Ground state of 8 particles with the Yukawa repulsion exp(−2r)/r on a spherical cap

8 identical classical particles lie on the part z ≥ 1/2 of the sphere ρ² + z² = 1 (ρ is the distance from the z axis). Each of the 28 pairs adds v = exp(−2r)/r, with r the straight-line distance. Enclose the lowest energy E₀ over all configurations.

Bounds, including the cost of any other n, are rounded outwards (lower ones down, upper ones up). Gaps come from the printed bounds.

The tangent in r² at r = 1.31 gives v ≥ 0.15616 − 0.058616r² (rounded outwards). All points lie in a ball of squared radius 0.75, so Σ_pairs r² ≤ 48, and E₀ ≥ 1.55. A regular 8-gon at ρ = 0.86 has the distances 0.658, 1.216, 1.589, 1.72. Unrounded, they give v = 0.4073, 0.07221, 0.02622, 0.01864, so E₀ ≤ 4.121.

The best of 600 numerical descents (point group C7v), with its particles grouped by place on the meridian, and with distances and energies from the unrounded positions:
particles | ρ | z | azimuths φ (°) | nearest r | Σv within
1 | 0 | 1 | – | 1 | 0
7 | 0.866 | 0.5 | 0 51 103 154 206 257 309 | 0.752 | 2.55815
Pairs between rows add 0.94735. The total, verified and rounded up, gives E₀ ≤ 3.50550.

Let K(x, x′) = Σ_m K_m(s, s′) cos m(φ − φ′), s being the place on the meridian. If each K_m is a positive semidefinite form in a few functions of s, then Σ_ij K, with i = j included, is a sum of squares. Subtracting it and sharing the one-body terms among the pairs gives E₀ ≥ 28 min [v − 2K(x, x′) + W(x) + W(x′)] with W = −K(x, x)/7. With functions adapted to the trial configuration above, a semidefinite program picks K at sampled positions, and the minimum is then bounded rigorously on small cells that cover all positions. Its dual, the relaxed optimum, is a pair distribution that no configuration need have. The table gives its (uncertified) particle count and mean z in zones cut midway between the rows above, omitting zones with under 0.01 and merging neighbours whose means nearly coincide. Gaps are relative to 8a|v′(a)| = 5.92, with a = 0.752 the median nearest distance.
functions for m = 0, 1, … | relaxed optimum | lower bound | gap | seconds
3 1 1 | 8 at 0.5 | 2.613 | 15% | 6.6
3 2 1 1 | 1 at 1, 7 at 0.5 | 3.217 | 4.9% | 6.4
4 3 2 2 1 1 1 | 1 at 1, 7 at 0.5 | 3.50517 | 0.0056% | 6.9

A harmonic costs nothing on a thin ring where its own sum vanishes. On the trial's largest row, the unrounded angles give Σ_ij cos m(φ − φ′) = 0 for m = 1 to 6. Most of the best kernel's gap of 0.00033 is lost in passing from sampled positions to whole cells.

The number n of particles with z > cos(π/6) ≈ 0.866 is 1 in the trial and 1 in the best kernel's relaxed optimum. Once n is fixed, pairs with two, one or no particles there can have separate minima. For n = 1 a new kernel gives 7 × 0.12520135 + 21 × 0.12518191 ≥ 3.50522. One more kernel is made for n = 0 and one for n = 2 to 8 together (22 s in all), and each n takes the best bound from any kernel, the earlier ones included:
n | E, at least
0 | 3.85815
1 | 3.50522
2 | 3.75980
3 | 4.08948
4 to 8 | 4.39924
Every ground state thus has n = 1, and any other n costs at least 0.25 more. In all, 3.50522 ≤ E₀ ≤ 3.50550, a gap of 0.0047% against the tangent's 33%.